Raising a lower bound a few operators at a time: the valence electrons of CO⁻ at 1.14 Å

CO⁻, with its nuclei 1.14 Å apart along z. We keep 11 electrons in 8 localized ROHF/cc-pVTZ orbitals of the doublet, and freeze the other 4. Filled in the mean field: 1 = σ(C–O), 2 = sp(O), 3 = πx(C–O), 4 = πy(C–O), 5 = sp(C). Half filled: 6 = πx*(C–O). Empty: 7 = πy*(C–O), 8 = σ*(C–O).

Let a_p and b_p remove an up and a down electron from orbital p, and E_pq = a_p†a_q + b_p†b_q. Then H = Σ h_pq E_pq + ½ Σ (pq|rs) (E_pq E_rs − δ_qr E_ps) is defined by these rounded integrals, with h_pq = h_qp and (pq|rs) = (qp|rs) = (rs|pq). Any others are set to zero. That can drop small repulsion integrals. With that and the rounding, this H is only a model of the active space. Energies are in millihartree.
h11 = −7012, h22 = −5828, h33 = −5641, h44 = −5564, h55 = −3988, h66 = −4001, h77 = −4639, h88 = −4721, h12 = −137, h15 = 52, h18 = 615, h25 = 56, h28 = 170, h36 = 575, h47 = 599, h58 = −358
(11|11) = 960, (11|22) = 591, (11|33) = 687, (11|44) = 678, (11|55) = 417, (11|66) = 476, (11|77) = 578, (11|88) = 764, (22|22) = 867, (22|33) = 630, (22|44) = 610, (22|55) = 273, (22|66) = 384, (22|77) = 452, (22|88) = 523, (33|33) = 652, (33|44) = 583, (33|55) = 350, (33|66) = 434, (33|77) = 481, (33|88) = 584, (44|44) = 627, (44|55) = 355, (44|66) = 408, (44|77) = 511, (44|88) = 578, (55|55) = 593, (55|66) = 448, (55|77) = 499, (55|88) = 466, (66|66) = 435, (66|77) = 449, (66|88) = 470, (77|77) = 571, (77|88) = 563, (88|88) = 684
(12|12) = 23, (13|13) = 93, (14|14) = 93, (16|16) = 15, (17|17) = 25, (18|18) = 157, (23|23) = 68, (24|24) = 63, (26|26) = 29, (27|27) = 37, (28|28) = 28, (34|34) = 28, (35|35) = 14, (36|36) = 96, (37|37) = 12, (38|38) = 33, (45|45) = 16, (47|47) = 128, (48|48) = 33, (56|56) = 73, (57|57) = 76, (58|58) = 42, (67|67) = 19, (68|68) = 27, (78|78) = 42
(11|12) = −42, (11|15) = −33, (11|18) = −111, (11|28) = −47, (11|36) = −75, (11|47) = −75, (11|58) = 73, (22|12) = 36, (22|15) = −23, (22|18) = −132, (22|28) = 46, (22|36) = −167, (22|47) = −182, (22|58) = 54, (33|12) = 14, (33|15) = −19, (33|18) = −107, (33|28) = −17, (33|36) = −113, (33|47) = −103, (33|58) = 55, (44|15) = −17, (44|18) = −97, (44|28) = −19, (44|36) = −89, (44|47) = −110, (44|58) = 53, (55|12) = −28, (55|18) = 65, (55|28) = −43, (55|36) = 76, (55|47) = 92, (55|58) = −53, (66|12) = −13, (66|18) = 12, (66|28) = −30, (66|36) = 17, (66|47) = 17, (77|12) = −18, (77|28) = −40, (77|47) = 22, (77|58) = 15, (88|12) = −34, (88|15) = −19, (88|18) = −50, (88|28) = −42, (88|36) = −33, (88|47) = −28, (88|58) = 36
(12|18) = −25, (12|36) = −27, (12|47) = −32, (13|23) = 42, (13|26) = −33, (13|38) = −19, (13|56) = 28, (13|68) = 40, (14|24) = 39, (14|27) = −38, (14|48) = −16, (14|57) = 31, (14|78) = 51, (15|18) = 26, (15|36) = 16, (15|47) = 19, (16|23) = −18, (16|38) = 21, (17|24) = −21, (17|48) = 27, (17|57) = 15, (18|28) = −25, (18|36) = 90, (18|47) = 107, (18|58) = −24, (23|26) = −42, (23|38) = −18, (24|27) = −45, (24|48) = −16, (24|78) = 13, (26|68) = −13, (27|57) = −14, (27|78) = −20, (28|36) = −19, (28|47) = −23, (34|67) = 14, (35|56) = 30, (36|47) = 89, (36|58) = −21, (38|56) = 12, (45|48) = 12, (45|57) = 33, (47|58) = −22, (48|57) = 13, (56|68) = 19, (57|78) = 27

E₀ is the lowest energy of this finite-basis H for 11 electrons with total spin 1/2. ⟨H⟩ is linear in the moments γ_pq = ⟨E_pq⟩ and Γ(pq|rs) = ⟨E_pq E_rs⟩ − δ_qr γ_ps, the spin-free one- and two-electron reduced density matrices (RDMs). As H is real, we can take the state to be real, with γ_pq = γ_qp and Γ(pq|rs) = Γ(rs|pq) = Γ(qp|sr). Minimizing ⟨H⟩ over all values of the moments that meet a chosen set of necessary conditions is a semidefinite program, and gives a lower bound (the variational 2-RDM method, or bootstrap).

Our operators are the excitations E_pq, the triplet excitations M_pq = √6 b_p†a_q, the singlet pairs S_pq = b_q a_p + b_p a_q, the triplet pairs T_pq = √6 a_q a_p, the hole pairs S† and T†, and c_p = √2 a_p and c†. The square roots only clear fractions. Averaging a state over all directions of its spin leaves γ and Γ unchanged, so we always do so, for trial states too. Then γ and Γ determine the averages of our operators' products. Normal ordering gives
⟨E_pq†E_rs⟩ = δ_pr γ_qs + Γ(qp|rs)
⟨M_pq†M_rs⟩ = 3δ_pr γ_qs − Γ(qp|rs) − 2Γ(qs|rp)
⟨S_pq†S_rs⟩ = Γ(pr|qs) + Γ(ps|qr)
⟨T_pq†T_rs⟩ = Γ(pr|qs) − Γ(ps|qr)
For holes, add 2δ_pq w_rs + 2δ_rs w_pq − δ_ps w_rq − δ_rq w_ps to each Γ(pq|rs), where w = δ − γ.

The N-representability conditions that we impose are:
- Sum rules, two for the number of electrons and one for the total spin: Σ γ_pp = 11, Σ_r Γ(pq|rr) = 10γ_pq and Σ Γ(pq|qp) = −40.
- Box bounds: 0 ≤ γ_pp ≤ 2, 0 ≤ Γ(pp|qq) ≤ 4, and any other γ is within ±1 and Γ within ±2.
- ⟨A†A⟩ ≥ 0 for each single operator A above.
- The square O†O has ⟨O†O⟩ ≥ 0 for every real combination O of the operators in a chosen basis, so that their moment matrix ⟨A†B⟩ is positive semidefinite. It has a block for each type of operator, and the constant 1 counts as type E. Complete blocks give the P (S, T), Q (S†, T†) and G (E, M) conditions.

This H is small enough to diagonalize, so we do that first. To make a trial state, we take the main kets of the exact lowest state, and optimize and round their amplitudes. This trial state, which we don't normalize, gives an upper bound. In its kets, pq creates the singlet pair a_p†b_q† + a_q†b_p†, pp creates a_p†b_p†, and a lone p creates a_p†.
ψ = 200|11 22 33 44 55 6⟩ − 21|11 22 33 55 77 6⟩ − 15|11 22 33 44 77 6⟩ − 14|11 22 44 55 66 3⟩ + 14|11 22 47 55 66 3⟩ + 11|11 22 33 47 55 6⟩ − 8|22 33 44 55 88 6⟩ − 5|18 22 33 47 55 6⟩ + 5|18 22 44 55 66 3⟩ − 4|11 22 44 58 66 3⟩ + 4|11 22 44 66 77 3⟩ − 3|11 22 33 44 56 8⟩ − 3|11 22 33 44 88 6⟩ − 3|11 22 33 55 88 6⟩ − 3|11 22 44 55 88 6⟩ − 3|11 22 55 66 77 3⟩ + 3|11 28 33 47 55 6⟩ − 3|11 33 44 55 77 6⟩ + 3|14 22 33 55 78 6⟩ − 2|11 22 33 44 58 6⟩ + 2|11 22 33 47 58 6⟩ − 2|11 25 33 44 77 6⟩ − 2|11 28 44 55 66 3⟩ − 2|11 33 44 55 68 2⟩ − 2|11 33 44 55 88 6⟩ − 2|12 33 44 55 88 6⟩ − 2|13 22 44 55 66 8⟩ − 2|15 22 33 44 88 6⟩ − 2|18 22 33 44 55 6⟩ − 2|22 33 44 55 77 6⟩ − |11 22 33 48 57 6⟩ + |18 22 33 55 77 6⟩ − |18 22 55 66 77 3⟩ + |22 33 55 77 88 6⟩ − |22 47 55 66 88 3⟩
Its energy is U ≈ −32449.650, and its correlation energy, counted from its first ket, is 69. The orbitals hold 1.99, 2.00, 1.98, 1.96, 1.99, 1.02, 0.06 and 0.02 electrons, each rounded separately. By the gap we mean U minus the lower bound, and by a gain or loss a rise or fall of the lower bound. We also solve with complete blocks beforehand, and use that bound and E₀ to judge our progress and decide when to stop.

We start from the 180 operators that come nearest to annihilating ψ, and add 7 by a quick search that, after each solve, takes the candidate with the highest estimated gain per operator. That gives this basis:
Block E: all but the constant, E11, E22, E33, E44, E55, E61, E62, E64, E65, E71, E72, E73, E76, E81, E82, E83, E84, E85 and E86
Block M: all but M61, M62, M63, M64, M65, M66, M71, M72, M73, M74, M75, M76, M82, M83, M84, M85 and M86
Block S: S17, S18, S27, S28, S37, S38, S47, S48, S57, S58, S66, S67, S68, S77, S78, S88
Block S†: all but S67† and S78†
Block T: T17, T18, T27, T28, T37, T38, T47, T48, T57, T58, T67, T68, T78
Block T†: all but T67†, T68† and T78†
Block c: c7, c8
Block c†: all but c6†, c7† and c8†
The bound is then −32543.2.

At each step we look for single operators or small groups that would rule out the current minimizer, and shortlist them, mainly by cheap estimates that use ψ. We try each candidate by solving again, and keep the one that raises the bound most per operator. Those that we show or work through are picked afterwards: the winner, and a sample that favours large gains and violations. Choices are made before rounding, and ties or very near ties are broken arbitrarily. Gains, losses and computed bounds follow from the rounded gaps, so a very small gain or loss shows as zero. Moments, matrix entries, weights and other diagnostics are each rounded from unrounded values, so they can disagree in the last digits, or show as zero when small. Numbers are computed in floating point unless they are called proved. Proved bounds are rounded outwards, and the windows between them come from the printed numbers, as do percentages. By the minimizer we mean the optimal moments, taken near their analytic centre if they aren't unique.

The dual solution is a certificate: it writes ⟨H⟩ as the bound plus nonnegative terms, such as weighted squares. A term's slack is its value in ψ, so the slacks add up to the gap and show where the bound, or ψ, falls short. In a tight certificate, an operator's square can therefore have a large weight only if the operator nearly annihilates ψ. A certificate's split into squares isn't unique, so squares that we quote in different places can come from different splits. In tables, O combines the new operators, and perhaps some already in the basis, so that its square has a negative average at the minimizer.

Step 1. The gap is 93.5. We try 24 candidates, and show 8.
add | O | ⟨O†O⟩ | in ψ | gain
1 | E58 − 0.6 E66 − 0.4 E36 + 0.6 | −0.14 | 0.013 | 17.6
E71 | E48 + 0.3 E71 | −0.17 | 0.19 | 12.6
E81 | E18 + 0.6 E47 + 0.2 E63 + 0.2 E74 + 0.2 E81 | −0.039 | 0.056 | 13.1
M71 | M48 − 0.2 M71 | −0.10 | 0.15 | 4.7
M74 | M18 − 0.3 M74 | −0.29 | 0.48 | 16.8
S14 | S78 + 0.4 S14 | −0.25 | 0.23 | 12.0
S78† | S14† + 0.4 S78† | −0.35 | 0.23 | 22.4
T68† | T56† + 0.2 T68† | −0.086 | 0.13 | 5.5
We keep S78†, which puts a singlet pair into πy*(C–O) and σ*(C–O). To see why S14† and S78† go together, note that S14†|14 22 33 55 78 6⟩ = −2 S78†|11 22 33 44 55 6⟩ and S14†|18 22 33 47 55 6⟩ = S78†|11 22 33 44 55 6⟩. In ψ, |14 22 33 55 78 6⟩, |18 22 33 47 55 6⟩ and |11 22 33 44 55 6⟩ have amplitudes 3, −5 and 200, so they cancel in S14† + 0.055 S78†. Its square averages to 0.00019 in ψ, against 0.0059 for S14† alone. The new certificate has S78† in the square of S14† + 0.35 S45† + 0.12 S78† − 0.11 S48† + …, with weight 223, and its cross terms with S78† supply 52 of the coefficient 54 of Γ(17|48) in ⟨H⟩.

Step 2. The gap is 71.1. We try 30 candidates, and show 14.
Slack in each block or other part of the certificate, leaving out any that rounds to zero: E 29, M 5, S 1, S† 29, T† 7.
Terms with most slack, taking at most one from each block: the square of E18 + 0.66 E47 − 0.44 E58 + 0.42 E36 + … with weight 238 has 23; the square of S11† − 0.43 S12† + 0.35 S55† − 0.26 S15† + … with weight 169 has 16.
(a) The minimizer has Γ(58|66) = 0.108 (0.00 in ψ; coefficient 0 in ⟨H⟩), Γ(44|58) = −0.18 (0.00 in ψ; coefficient 106 in ⟨H⟩, counting every term with this moment), γ44 = 1.87, γ66 = 1.00, γ88 = 0.056, Γ(44|44) = 1.80, Γ(44|66) = 1.82, Γ(58|85) = −0.024 and Γ(66|66) = 0.15. For O = E58 − 0.6 E66 + 0.3 E44,
⟨O†O⟩ = [γ88 + Γ(58|85)] + 0.36[γ66 + Γ(66|66)] + 0.09[γ44 + Γ(44|44)] − 1.2Γ(58|66) + 0.6Γ(44|58) − 0.36Γ(44|66) = 0.032 + 0.414 + 0.330 − 0.130 − 0.108 − 0.655 = −0.117, against 0.014 in ψ.
Adding E44 gains 18.3.
(b) The minimizer has Γ(18|18) = −0.23 (−0.08 in ψ; coefficient 157 in ⟨H⟩) and Γ(18|47) = −0.22 (−0.13 in ψ; coefficient 214 in ⟨H⟩). For A = E18, B = E66, C = E74 and D = E81,
⟨A†A⟩ = γ88 + Γ(18|81) = 0.041
⟨A†B⟩ = Γ(18|66) = −0.106, ⟨B†B⟩ = γ66 + Γ(66|66) = 1.15
⟨A†C⟩ = Γ(18|47) = −0.218, ⟨B†C⟩ = Γ(47|66) = 0.13, ⟨C†C⟩ = γ44 + Γ(47|74) = 1.81
⟨A†D⟩ = Γ(18|18) = −0.232, ⟨B†D⟩ = Γ(18|66) = −0.11, ⟨C†D⟩ = Γ(18|74) = 0.04, ⟨D†D⟩ = γ11 + Γ(18|81) = 1.95
So O = A + 0.1B + 0.1C + 0.1D has ⟨O†O⟩ = −0.020, against 0.019 in ψ.
Adding E81 gains 15.6.
Gains from other candidates: the constant → 16.8; E11 → 16.9; E33 → 17.6; E55 → 12.9; E71 → 0.9; M66 → 3.4; M85 → 0.5; S11 → 0.3; S11, S44 and S55 → 1.6; T12, T15 and T25 → 0.1; T68† → 4.9; T78† → 0.9.
We keep E44, which counts the electrons in πy(C–O).

Step 3. The gap is 52.8. We try 29 candidates, and show 7.
Terms with most slack: the square of E18 + 0.64 E47 + 0.44 E36 − 0.38 E58 + … with weight 305 has 15; the square of S11† − 0.39 S12† + 0.34 S55† − 0.27 S15† + … with weight 192 has 13.
The off-diagonal moments that lower the minimizer's energy most, relative to ψ, are Γ(18|47) = −0.24 (−0.13 in ψ; coefficient 214 in ⟨H⟩), γ18 = −0.048 (−0.030 in ψ; coefficient 1230 in ⟨H⟩), γ36 = 0.041 (0.060 in ψ; coefficient 1150 in ⟨H⟩) and Γ(22|47) = 0.22 (0.17 in ψ; coefficient −364 in ⟨H⟩).
The minimizer has Γ(78|87) = −0.022 (0.000 in ψ; coefficient 42 in ⟨H⟩) and Γ(14|78) = −0.028 (−0.019 in ψ; coefficient 102 in ⟨H⟩). For A = E78, B = E41, C = E45 and D = E71,
⟨A†A⟩ = γ88 + Γ(78|87) = 0.0224
⟨A†B⟩ = Γ(14|78) = −0.0282, ⟨B†B⟩ = γ11 + Γ(14|41) = 0.0551
⟨A†C⟩ = Γ(45|87) = 0.0135, ⟨B†C⟩ = γ15 + Γ(14|45) = 0.0030, ⟨C†C⟩ = γ55 + Γ(45|54) = 0.047
⟨A†D⟩ = γ18 + Γ(17|78) = −0.038, ⟨B†D⟩ = Γ(14|71) = −0.122, ⟨C†D⟩ = Γ(17|45) = 0.007, ⟨D†D⟩ = γ11 + Γ(17|71) = 1.84
So O = A + 0.6B − 0.3C + 0.06D has ⟨O†O⟩ = −0.0035, against 0.0068 in ψ.
Adding E71 gains 0.6.
Other candidates:
add | O | ⟨O†O⟩ | in ψ | gain
E22 | E18 + 0.25 E22 − 0.23 E44 + 0.1 E74 − 0.1 E77 + 0.07 E63 | −0.0027 | 0.0086 | 0.8
E55, E81, E82 | E18 − 0.3 E44 + 0.3 E55 + 0.1 E74 + 0.1 E81 − 0.05 E82 | −0.039 | 0.025 | 22.3
E81 | E18 + 0.7 E47 + 0.2 E63 + 0.2 E74 + 0.2 E81 | −0.053 | 0.051 | 16.9
M66 | M28 − 0.8 M58 + 0.2 M66 | −0.046 | 0.10 | 1.6
M71 | M78 − 0.4 M48 + 0.3 M41 − 0.3 M45 + 0.08 M71 | −0.013 | 0.030 | 0.7
S11, S44, S55 | S77 + 0.1 S44 + 0.1 S55 + 0.01 S11 | −0.054 | 0.0092 | 1.6
We keep E81, which moves an electron from σ(C–O) to σ*(C–O). The new certificate has E81 in the square of E18 + 0.74 E47 + 0.53 E36 + 0.15 E81 + …, with weight 245, and its cross terms with E81 supply 52 of the coefficient 214 of Γ(18|47) in ⟨H⟩.

Step 4. The gap is 35.9. We try 29 candidates, and show 10.
Slack by part: E 11.0, M 4.7, S 0.6, S† 15.2, T† 4.4.
Terms with most slack: the square of E47 + 0.98 E18 + 0.69 E36 − 0.61 E58 + … with weight 162 has 7; the square of S11† + 0.98 S55† + 0.64 S22† + 0.57 S33† + … with weight 58 has 6; the square of M78 − 0.27 M45 + 0.21 M41 − 0.19 M24 + … with weight 63 has 1.4.
The minimizer has Γ(18|55) = −0.14 (−0.06 in ψ; coefficient 130 in ⟨H⟩). For A = E18, B = E55, C = E44 and D = E81,
⟨A†A⟩ = γ88 + Γ(18|81) = 0.0215
⟨A†B⟩ = Γ(18|55) = −0.1353, ⟨B†B⟩ = γ55 + Γ(55|55) = 3.886
⟨A†C⟩ = Γ(18|44) = −0.084, ⟨B†C⟩ = Γ(44|55) = 3.799, ⟨C†C⟩ = γ44 + Γ(44|44) = 3.848
⟨A†D⟩ = Γ(18|18) = −0.120, ⟨B†D⟩ = Γ(18|55) = −0.135, ⟨C†D⟩ = Γ(18|44) = −0.08, ⟨D†D⟩ = γ11 + Γ(18|81) = 1.97
So O = A + 0.37B − 0.34C + 0.1D has ⟨O†O⟩ = −0.0094, against 0.025 in ψ.
Adding E55 gains 2.8.
Other candidates:
add | O | ⟨O†O⟩ | in ψ | gain
E61 | E68 + 0.4 E31 − 0.3 E35 + 0.1 E61 | −0.0075 | 0.0065 | 0.4
E82 | E18 + 0.4 E47 + 0.13 E63 + 0.1 E74 + 0.1 E81 − 0.05 E82 | −0.0029 | 0.0085 | 2.4
E84 | E48 + 0.8 E27 + 0.6 E17 + 0.1 E84 | −0.012 | 0.014 | 0.9
M66 | M28 − M58 + 0.2 M66 | −0.089 | 0.093 | 2.2
M83 | M38 + M68 + 0.4 M31 − 0.1 M83 | −0.054 | 0.053 | 0.4
M85 | M58 + 0.9 M15 + 0.9 M55 + 0.4 M44 + 0.4 M47 − 0.1 M85 | −0.020 | 0.052 | 0.2
S44, S55 | S77 + 0.1 S44 + 0.1 S55 | −0.056 | 0.010 | 1.2
S67† | S34† + 0.2 S67† | −0.047 | 0.017 | 0.0
T68† | T56† − 0.9 T26† + 0.1 T68† | −0.051 | 0.042 | 2.0
We keep E55, which counts the electrons in sp(C).

Step 5. The gap is 33.1. We try 30 candidates, and show 7.
The minimizer has Γ(56|68) = −0.17 (−0.02 in ψ; coefficient 38 in ⟨H⟩). For A = E68, B = E65, C = E83 and D = E86,
⟨A†A⟩ = γ88 + Γ(68|86) = 0.011
⟨A†B⟩ = γ58 + Γ(56|68) = −0.193, ⟨B†B⟩ = γ55 + Γ(56|65) = 1.03
⟨A†C⟩ = Γ(38|68) = −0.10, ⟨B†C⟩ = Γ(38|65) = 0.00, ⟨C†C⟩ = γ33 + Γ(38|83) = 1.95
⟨A†D⟩ = Γ(68|68) = 0.00, ⟨B†D⟩ = Γ(56|86) = 0.00, ⟨C†D⟩ = γ36 + Γ(38|86) = 0.04, ⟨D†D⟩ = γ66 + Γ(68|86) = 0.97
So O = A + 0.2B + 0.05C + 0.002D has ⟨O†O⟩ = −0.030, against 0.042 in ψ.
Adding E65, E83 and E86 gains 2.6, and separately they gain 1.4, 0.8 and 0.8.
Other candidates:
add | O | ⟨O†O⟩ | in ψ | gain
E82 | E18 + 0.4 E47 + 0.13 E63 + 0.1 E74 + 0.08 E81 − 0.05 E82 | −0.0015 | 0.0063 | 2.6
E85 | E58 − 0.5 E36 − 0.1 E63 − 0.1 E74 + 0.08 E85 + 0.02 E55 | −0.0055 | 0.016 | 3.2
E86 | E38 + 0.6 E56 + 0.2 E86 | −0.023 | 0.039 | 0.8
M66 | M58 − 0.8 M28 − 0.2 M66 | −0.083 | 0.095 | 2.3
M71 | M48 − 0.6 M78 + 0.3 M45 + 0.3 M57 − 0.1 M71 | −0.019 | 0.033 | 0.8
T68† | T26† − T56† − 0.1 T68† | −0.053 | 0.042 | 2.1
We keep E85, which moves an electron from sp(C) to σ*(C–O).

Step 6. The gap is 29.91. We try 29 candidates.
As a check, we then solve for each operator not yet in block E, with these gains: the constant → 2.97; E11 → 2.09; E22 → 2.35; E33 → 2.73; E61 → 0.50; E62 → 1.02; E64 → 0.00; E65 → 1.33; E71 → 0.81; E72 → 0.65; E73 → 0.00; E76 → 0.00; E82 → 2.51; E83 → 1.01; E84 → 1.01; E86 → 1.12.
And for each not yet in block M: M61 → 0.08; M62 → 0.03; M63 → 0.03; M64 → 0.00; M65 → 0.38; M66 → 2.08; M71 → 0.74; M72 → 0.28; M73 → 0.00; M74 → 0.30; M75 → 0.05; M76 → 0.00; M82 → 0.19; M83 → 0.68; M84 → 0.46; M85 → 0.29; M86 → 0.71.
The best of these is also the best of our candidates. We keep the constant.

Step 7. The gap is 26.94. We try 30 candidates, and show 8.
Slack by part: E 8.2, M 4.7, S 0.6, S† 11.0, T† 2.4.
Terms with most slack: the square of S11† + 0.7 S55† + 0.69 S33† + 0.66 S22† + … with weight 63 has 4.2; the square of E18 + 0.93 E47 + 0.74 E36 − 1.58 + … with weight 191 has 3.9; the square of M78 − 0.37 M24 + 0.25 M41 − 0.23 M42 + … with weight 57 has 1.3.
Off the diagonal, the energy is lowered most by γ18 = −0.050 (−0.030 in ψ; coefficient 1230 in ⟨H⟩), Γ(36|47) = −0.20 (−0.13 in ψ; coefficient 178 in ⟨H⟩), Γ(22|47) = 0.194 (0.166 in ψ; coefficient −364 in ⟨H⟩) and γ36 = 0.055 (0.060 in ψ; coefficient 1150 in ⟨H⟩).
add | O | ⟨O†O⟩ | in ψ | gain
E82 | E28 − 0.4 E47 − 0.1 E63 − 0.1 E74 − 0.05 E81 + 0.05 E82 | −0.0018 | 0.0078 | 2.38
M66 | M58 − 0.7 M28 − 0.2 M66 | −0.051 | 0.10 | 1.58
M71 | M48 − 0.9 M78 + 0.2 M45 + 0.1 M87 − 0.07 M71 | −0.015 | 0.034 | 0.55
S33, S44, S55 | S77 + 0.8 S88 + 0.1 S33 + 0.1 S44 + 0.1 S55 | −0.11 | 0.048 | 1.62
S36 | S77 + 0.7 S66 − 0.2 S36 | −0.038 | 0.11 | 0.07
S44, S55 | S77 + 0.1 S44 + 0.1 S55 | −0.042 | 0.010 | 1.07
T15, T25 | T18 − 0.6 T28 − 0.4 T58 + 0.01 T15 − 0.01 T25 | −0.0014 | 0.014 | 0.00
T68† | T56† − 0.9 T26† + 0.1 T68† | −0.036 | 0.042 | 1.31
We keep E82, which moves an electron from sp(O) to σ*(C–O).

Step 8. The gap is 24.56. We try 30 candidates, and show 12.
(a) The minimizer has Γ(56|68) = −0.16 (−0.02 in ψ; coefficient 38 in ⟨H⟩). For A = M58 and B = M66,
⟨A†A⟩ = 3γ88 − 2Γ(55|88) − Γ(58|85) = 0.008
⟨A†B⟩ = −2Γ(56|68) − Γ(58|66) = 0.32, ⟨B†B⟩ = 3γ66 − 3Γ(66|66) = 2.94
So O = A − 0.1B has ⟨O†O⟩ = −0.027, against 0.023 in ψ.
Adding M66 gains 1.54.
(b) The minimizer has Γ(56|68) = −0.158 (−0.02 in ψ; coefficient 38 in ⟨H⟩), γ55 = 1.98, γ58 = −0.009, γ88 = 0.018, Γ(56|65) = −0.95 and Γ(68|86) = −0.010. For O = E68 + 0.2 E65,
⟨O†O⟩ = [γ88 + Γ(68|86)] + 0.04[γ55 + Γ(56|65)] + 0.4[γ58 + Γ(56|68)] = 0.0080 + 0.0412 − 0.0668 = −0.0176, against 0.037 in ψ.
Adding E65 gains 1.32.
Gains from other candidates: E83 → 0.73; E84 → 0.94; M74 → 0.25; M83 → 0.40; M85 → 0.43; S33 → 0.21; S33, S44 and S55 → 1.59; S44 → 0.50; S67† → 0.00; T68† → 1.12.
We keep M66, which flips the spin in πx*(C–O).

Step 9. The gap is 23.02. We try 29 candidates, and show 6.
add | O | ⟨O†O⟩ | in ψ | gain
E61, E65, E83 | E38 + 0.1 E65 + 0.1 E83 + 0.04 E61 | −0.026 | 0.024 | 2.31
E65 | E38 + 0.1 E65 | −0.014 | 0.0072 | 0.94
E65, E83 | E38 + 0.1 E65 + 0.1 E83 | −0.024 | 0.021 | 1.92
S36 | S77 + 0.6 S66 − 0.3 S36 | −0.051 | 0.14 | 0.09
S67† | S34† + 0.2 S67† | −0.044 | 0.017 | 0.02
T68† | T35† − 0.7 T56† − 0.1 T68† | −0.018 | 0.021 | 0.42
We keep E65 and E83.

Step 10. The gap is 21.10. We try 29 candidates, and show 10.
add | O | ⟨O†O⟩ | in ψ | gain
E61 | E68 + 0.6 E31 + 0.1 E61 + 0.1 E65 | −0.0056 | 0.012 | 0.39
E84 | E48 + 0.6 E57 + 0.1 E75 + 0.1 E84 | −0.010 | 0.014 | 1.12
M64, M76 | M37 − 0.1 M64 + 0.1 M76 | −0.067 | 0.035 | 0.03
M71 | M78 − 0.4 M48 + 0.2 M41 − 0.2 M45 + 0.05 M71 | −0.0069 | 0.021 | 0.39
S36 | S77 − 0.2 S36 | −0.036 | 0.11 | 0.19
S44 | S77 + 0.6 S88 + 0.1 S44 | −0.045 | 0.039 | 0.63
S44, S55 | S77 + 0.1 S44 + 0.1 S55 | −0.048 | 0.010 | 1.24
S55 | S77 + 0.5 S88 + 0.1 S55 | −0.026 | 0.059 | 0.29
S67† | S34† + 0.2 S67† | −0.046 | 0.017 | 0.00
T78† | T17† + 0.5 T48† + 0.05 T78† | −0.0061 | 0.0065 | 0.32
We keep E84, which moves an electron from πy(C–O) to σ*(C–O).

Step 11. The gap is 19.98. We try 29 candidates, and show 12.
Terms with most slack: the square of E18 + 0.98 E47 + 0.74 E36 − 1.3 + … with weight 194 has 2.6; the square of S55† + 0.98 S11† + 0.65 S22† + 0.62 S33† + … with weight 63 has 2.0.
(a) The minimizer has γ77 = 0.10 (0.06 in ψ). For A = T17†, B = T48† and C = T78†,
⟨A†A⟩ = 6 − 3γ11 − 3γ77 + Γ(11|77) − Γ(17|71) = 0.0269
⟨A†B⟩ = Γ(14|78) − Γ(18|74) = −0.0527, ⟨B†B⟩ = 6 − 3γ44 − 3γ88 + Γ(44|88) − Γ(48|84) = 0.133
⟨A†C⟩ = 3γ18 + Γ(17|78) − Γ(18|77) = −0.156, ⟨B†C⟩ = −3γ47 + Γ(47|88) − Γ(48|87) = −0.26, ⟨C†C⟩ = 6 − 3γ77 − 3γ88 + Γ(77|88) − Γ(78|87) = 5.66
So O = A + 0.5B + 0.05C has ⟨O†O⟩ = −0.0070, against 0.0065 in ψ.
Adding T78† gains 0.47.
(b) The minimizer has Γ(14|78) = −0.026 (−0.019 in ψ; coefficient 102 in ⟨H⟩) and Γ(78|87) = −0.006 (0.000 in ψ; coefficient 42 in ⟨H⟩). For A = E78, B = E41, C = E42 and D = E71,
⟨A†A⟩ = γ88 + Γ(78|87) = 0.0143
⟨A†B⟩ = Γ(14|78) = −0.0257, ⟨B†B⟩ = γ11 + Γ(14|41) = 0.058
⟨A†C⟩ = Γ(24|78) = 0.009, ⟨B†C⟩ = γ12 + Γ(14|42) = −0.002, ⟨C†C⟩ = γ22 + Γ(24|42) = 0.05
⟨A†D⟩ = γ18 + Γ(17|78) = −0.056, ⟨B†D⟩ = Γ(14|71) = −0.090, ⟨C†D⟩ = Γ(17|42) = 0.00, ⟨D†D⟩ = γ11 + Γ(17|71) = 1.88
So O = A + 0.5B − 0.1C + 0.05D has ⟨O†O⟩ = −0.0034, against 0.0048 in ψ.
Adding E71 gains 0.75.
Gains from other candidates: E11 → 0.53; E62 → 0.28; E86 → 0.07; M71 → 0.44; M74 → 0.63; M76 → 0.01; S36 → 0.18; S36 and S55 → 0.51; S67† → 0.00; T68† → 0.33.
We keep E71, which moves an electron from σ(C–O) to πy*(C–O).

Step 12. The gap is 19.23. We try 31 candidates, and show 12.
Slack by part: E 7.3, M 4.2, S 0.6, S† 4.7, T† 2.4.
(a) The minimizer has Γ(44|77) = 0.141 (0.05 in ψ), γ44 = 1.95, γ77 = 0.102, Γ(47|47) = −0.198 and Γ(47|74) = −0.016. For O = M47 − 0.1 M74,
⟨O†O⟩ = [3γ77 − 2Γ(44|77) − Γ(47|74)] + 0.01[3γ44 − 2Γ(44|77) − Γ(47|74)] + 0.6Γ(47|47) = 0.040 + 0.056 − 0.119 = −0.023, against 0.0047 in ψ.
Adding M74 gains 0.54.
(b) The minimizer has Γ(37|67) = 0.109 (0.00 in ψ; coefficient 0 in ⟨H⟩), Γ(77|77) = 0.007 (0.034 in ψ), Γ(33|66) = 1.95 and Γ(36|63) = −0.96. For O = S77 − 0.2 S36,
⟨O†O⟩ = 2Γ(77|77) + 0.04[Γ(33|66) + Γ(36|63)] − 0.8Γ(37|67) = 0.014 + 0.040 − 0.087 = −0.033, against 0.11 in ψ.
Adding S36 gains 0.18.
(c) The minimizer has Γ(44|44) = 1.92, Γ(45|45) = 0.02, Γ(55|55) = 1.98 and Γ(57|57) = −0.17. For O = S77 + 0.1 S44 + 0.1 S55,
⟨O†O⟩ = 2Γ(77|77) + 0.02Γ(44|44) + 0.02Γ(55|55) + 0.4Γ(47|47) + 0.4Γ(57|57) + 0.04Γ(45|45) = 0.014 + 0.038 + 0.040 − 0.079 − 0.068 + 0.001 = −0.054, against 0.010 in ψ.
Adding S44 and S55 gains 1.00, and separately they gain 0.37 and 0.34.
Gains from other candidates: E61 → 0.41; M63 and M74 → 0.90; M85 → 0.23; S33 → 0.07; S36 and S44 → 0.58; S36, S44 and S55 → 1.21; S67† → 0.00; T67† → 0.14; T78† → 0.43.
We keep M74, which moves an electron from πy(C–O) to πy*(C–O) and flips its spin. Note that M47|11 22 33 55 77 6⟩ = −M74|11 22 33 44 55 6⟩. These kets have amplitudes −21 and 200 in ψ, so they cancel in M47 − 0.1 M74. Its square averages to 0.0047 in ψ, against 0.066 for M47 alone.

Step 13. The gap is 18.69. We try 29 candidates, and show 7.
Off the diagonal, the energy is lowered most by γ18 = −0.044 (−0.030 in ψ; coefficient 1230 in ⟨H⟩), Γ(36|47) = −0.20 (−0.13 in ψ; coefficient 178 in ⟨H⟩), γ47 = 0.074 (0.083 in ψ; coefficient 1198 in ⟨H⟩) and Γ(22|36) = 0.151 (0.119 in ψ; coefficient −334 in ⟨H⟩).
add | O | ⟨O†O⟩ | in ψ | gain
E11 | E88 + 0.95 E11 − 0.55 E66 − 0.37 E55 − 0.3 E44 − 0.3 E77 | −0.0054 | 0.014 | 0.57
E76 | E37 − 0.1 E76 | −0.0057 | 0.015 | 0.12
M85 | M58 − 0.1 M77 − 0.05 M66 − 0.04 M85 | −0.0047 | 0.0088 | 0.30
S36 | S77 + 0.8 S66 − 0.3 S36 | −0.083 | 0.15 | 0.15
S67† | S34† + 0.1 S67† | −0.013 | 0.0013 | 0.21
T67† | T34† + 0.1 T67† | −0.017 | 0.0039 | 0.60
T78† | T14† − T17† − 0.4 T48† − 0.06 T78† | −0.016 | 0.0052 | 0.52
We keep T67†, which puts a triplet pair into πx*(C–O) and πy*(C–O).

Step 14. The gap is 18.09. We try 29 candidates, and show 6.
add | O | ⟨O†O⟩ | in ψ | gain
M61 | M68 − 0.9 M38 + 0.2 M31 + 0.07 M61 | −0.0074 | 0.015 | 0.12
M63 | M47 − 0.3 M33 − 0.1 M63 − 0.1 M74 | −0.024 | 0.028 | 0.90
S11, S44, S55 | S77 + 0.8 S88 + 0.1 S11 + 0.1 S44 + 0.1 S55 | −0.076 | 0.025 | 1.42
S44, S55 | S77 + 0.7 S88 + 0.1 S44 + 0.1 S55 | −0.068 | 0.016 | 1.00
S67† | S34† + 0.2 S67† | −0.055 | 0.017 | 1.65
T78† | T14† − T17† − 0.4 T48† − 0.06 T78† | −0.016 | 0.0052 | 0.50
We keep S67†, which puts a singlet pair into πx*(C–O) and πy*(C–O). Note that S34†|11 22 47 55 66 3⟩ = −S67†|11 22 33 44 55 6⟩. These kets have amplitudes 14 and 200 in ψ, so they cancel in S34† + 0.07 S67†. Its square averages to 0.00037 in ψ, against 0.0049 for S34† alone. The new certificate has S67† in the square of S34† − 0.26 S46† + 0.18 S37† + 0.07 S67†, with weight 105.

Step 15. The gap is 16.44. We try 29 candidates, and show 7.
add | O | ⟨O†O⟩ | in ψ | gain
E11 | E88 + 0.96 E11 − 0.55 E66 − 0.38 E55 − 0.3 E44 − 0.3 E77 | −0.0038 | 0.014 | 0.53
M61 | M68 − 0.5 M38 + 0.3 M31 + 0.06 M61 | −0.0054 | 0.011 | 0.19
M63 | M18 + 0.7 M58 − 0.06 M63 − 0.05 M66 − 0.05 M81 − 0.04 M74 | −0.0058 | 0.017 | 0.39
M71, M72, M84 | M48 − 0.5 M78 + 0.4 M17 − 0.06 M71 − 0.06 M84 + 0.03 M72 | −0.018 | 0.014 | 0.84
S44 | S77 + 0.7 S88 + 0.5 S66 + 0.1 S44 | −0.048 | 0.059 | 0.40
S44, S55 | S77 + 0.6 S88 + 0.1 S44 + 0.1 S55 | −0.061 | 0.015 | 1.03
T78† | T17† − 0.8 T14† + 0.5 T48† + 0.06 T78† | −0.013 | 0.0062 | 0.48
We keep E11, which counts the electrons in σ(C–O).

Step 16. The gap is 15.91. We try 30 candidates, and show 12.
(a) The minimizer has Γ(77|77) = 0.018 (0.034 in ψ), Γ(78|78) = −0.002 (0.006 in ψ; coefficient 42 in ⟨H⟩), Γ(48|48) = −0.08 (−0.03 in ψ; coefficient 33 in ⟨H⟩), Γ(44|44) = 1.93, Γ(47|47) = −0.202 and Γ(88|88) = 0.010. For O = S77 + 0.6 S88 + 0.1 S44,
⟨O†O⟩ = 2Γ(77|77) + 0.72Γ(88|88) + 0.02Γ(44|44) + 2.4Γ(78|78) + 0.4Γ(47|47) + 0.24Γ(48|48) = 0.036 + 0.007 + 0.039 − 0.005 − 0.081 − 0.019 = −0.023, against 0.039 in ψ.
Adding S44 gains 0.41.
(b) The minimizer has γ77 = 0.089 (0.055 in ψ). For A = T17†, B = T14†, C = T48† and D = T78†,
⟨A†A⟩ = 6 − 3γ11 − 3γ77 + Γ(11|77) − Γ(17|71) = 0.027
⟨A†B⟩ = −3γ47 + Γ(11|47) − Γ(14|71) = 0.0036, ⟨B†B⟩ = 6 − 3γ11 − 3γ44 + Γ(11|44) − Γ(14|41) = 0.001
⟨A†C⟩ = Γ(14|78) − Γ(18|74) = −0.053, ⟨B†C⟩ = 3γ18 + Γ(14|48) − Γ(18|44) = −0.009, ⟨C†C⟩ = 6 − 3γ44 − 3γ88 + Γ(44|88) − Γ(48|84) = 0.125
⟨A†D⟩ = 3γ18 + Γ(17|78) − Γ(18|77) = −0.120, ⟨B†D⟩ = Γ(17|48) − Γ(18|47) = 0.12, ⟨C†D⟩ = −3γ47 + Γ(47|88) − Γ(48|87) = −0.26, ⟨D†D⟩ = 6 − 3γ77 − 3γ88 + Γ(77|88) − Γ(78|87) = 5.70
So O = A − 0.8B + 0.5C + 0.06D has ⟨O†O⟩ = −0.014, against 0.0062 in ψ.
Adding T78† gains 0.54.
Gains from other candidates: E61 → 0.31; E86 → 0.05; M63 → 0.38; M71 → 0.35; M75 → 0.06; M85 → 0.23; S12 → 0.02; S36 → 0.13; S44 and S55 → 1.06; S55 → 0.31.
We keep T78†, which puts a triplet pair into πy*(C–O) and σ*(C–O). The new certificate has T78† in the square of T17† − 0.55 T14† + 0.4 T48† + 0.05 T78† + …, with weight 68.

Steps 17 to 24, showing only what we keep:
step | gap | add | O | ⟨O†O⟩ | in ψ | gain
17 | 15.37 | S44, S55 | S77 + 0.7 S88 + 0.1 S44 + 0.1 S55 | −0.064 | 0.016 | 1.10
18 | 14.27 | E61 | E68 + 0.6 E31 + 0.1 E61 + 0.1 E65 | −0.0040 | 0.012 | 0.41
19 | 13.86 | S11 | S88 + 0.4 S66 + 0.06 S11 + 0.03 S55 | −0.0065 | 0.018 | 0.33
20 | 13.53 | T68† | T16† + 0.6 T56† + 0.5 T38† + 0.07 T68† | −0.010 | 0.011 | 0.28
21 | 13.25 | S33 | S88 + 0.3 S66 + 0.06 S11 + 0.05 S33 + 0.03 S55 | −0.0044 | 0.017 | 0.28
22 | 12.97 | E62 | E68 + 0.5 E31 − 0.3 E35 + 0.06 E65 + 0.05 E61 − 0.05 E62 | −0.0015 | 0.0060 | 0.26
23 | 12.71 | M85 | M58 − 0.3 M28 − 0.1 M77 − 0.06 M66 − 0.03 M85 | −0.0018 | 0.0077 | 0.20
24 | 12.51 | M63 | M18 + 0.6 M58 − 0.05 M81 − 0.04 M63 − 0.04 M74 − 0.03 M66 | −0.0019 | 0.0093 | 0.17

At step 23 we also tried adding many operators at once and pruning them, but got no better small group. With 26 operators added, the bound is −32461.99 and the gap is 12.34. We stop here, because little is left to gain in this way.

Gains from completing one block: E → 0.31; M → 1.01; S → 0.38; T → 0.00.
Completing every block, which gives all of P, Q and G, would leave a gap of 10.84. Adding the T1 and T2 conditions as well, ⟨O†O + OO†⟩ ≥ 0 for every cubic O, would leave 3.51.

A cheaper search takes the candidate with the highest score per operator at each step, without trying the others. Let −v be the lowest eigenvalue that the candidate's block would have at the minimizer, and s the average in ψ of that eigenvector's square. To offset the factors √6, we divide the violations in blocks M, T and T† by 3 before comparing them. From the same start, each score picks up to 13 operators, and stops sooner if it finds no candidate that fits. These are its picks, and the gap after each:
By the violation v: S78† → 71.1; E44 → 52.8; E81 → 35.9; S67† → 35.9; S55 → 35.5; S44 → 34.7; E65 → 33.2; E64 → 32.6; E62 → 31.1; E55 → 27.87; S36 → 27.71; S33 → 27.21; E33 → 25.03.
By the relative violation v/(v + s): the constant → 75.9; T67† → 75.9; T68† → 73.9; S67† → 72.1; S78† → 51.1; T78† → 49.8; E81 → 32.0; E55 → 25.74; M74 → 25.44; M85 → 24.81; E84 → 23.71; M66 → 22.78; M71 → 22.22.
By their product v²/(v + s): S78† → 71.1; E44 → 52.8; S44 and S55 → 51.8; E81 → 34.7; S67† → 34.7; E65 → 33.2; E64 → 32.6; E55 → 29.38; E62 → 27.87; S36 → 27.71; E33 → 25.60; S33 → 25.03.
The search above left 18.69 after 13 operators.

The sum-of-squares certificate for the conditions that we chose, rounded to rational numbers and verified in exact arithmetic, proves E₀ ≥ −32461.99. These are some of its main squares:
weight | operator | slack
512 | E18 + 0.34 E47 + 0.29 E55 − 1.16 + … | 1.2
144 | E47 + 0.65 E36 + 0.45 E55 − 2.05 + … | 0.7
139 | S55† + 0.28 S15† + 0.28 S28† − 0.23 S25† + … | 0.3
113 | S11† + 0.27 S44† − 0.26 S28† + 0.26 S33† + … | 0.4
102 | T17† + 0.41 T48† − 0.28 T14† + 0.24 T27† + … | 0.4
78 | E11 + 0.8 E88 + 0.55 E21 − 0.47 + … | 0.5
Since E18 puts an electron into the nearly full σ(C–O), it nearly annihilates ψ, and its square averages to only 0.016 there.

With the trial state, we have proved −32461.99 ≤ E₀ ≤ −32449.64, a window of 12.35, or 18% of ψ's correlation energy. Our earlier diagonalization gave E₀ ≈ −32451.24, so the lower bound is off by 10.75 and the upper by 1.60.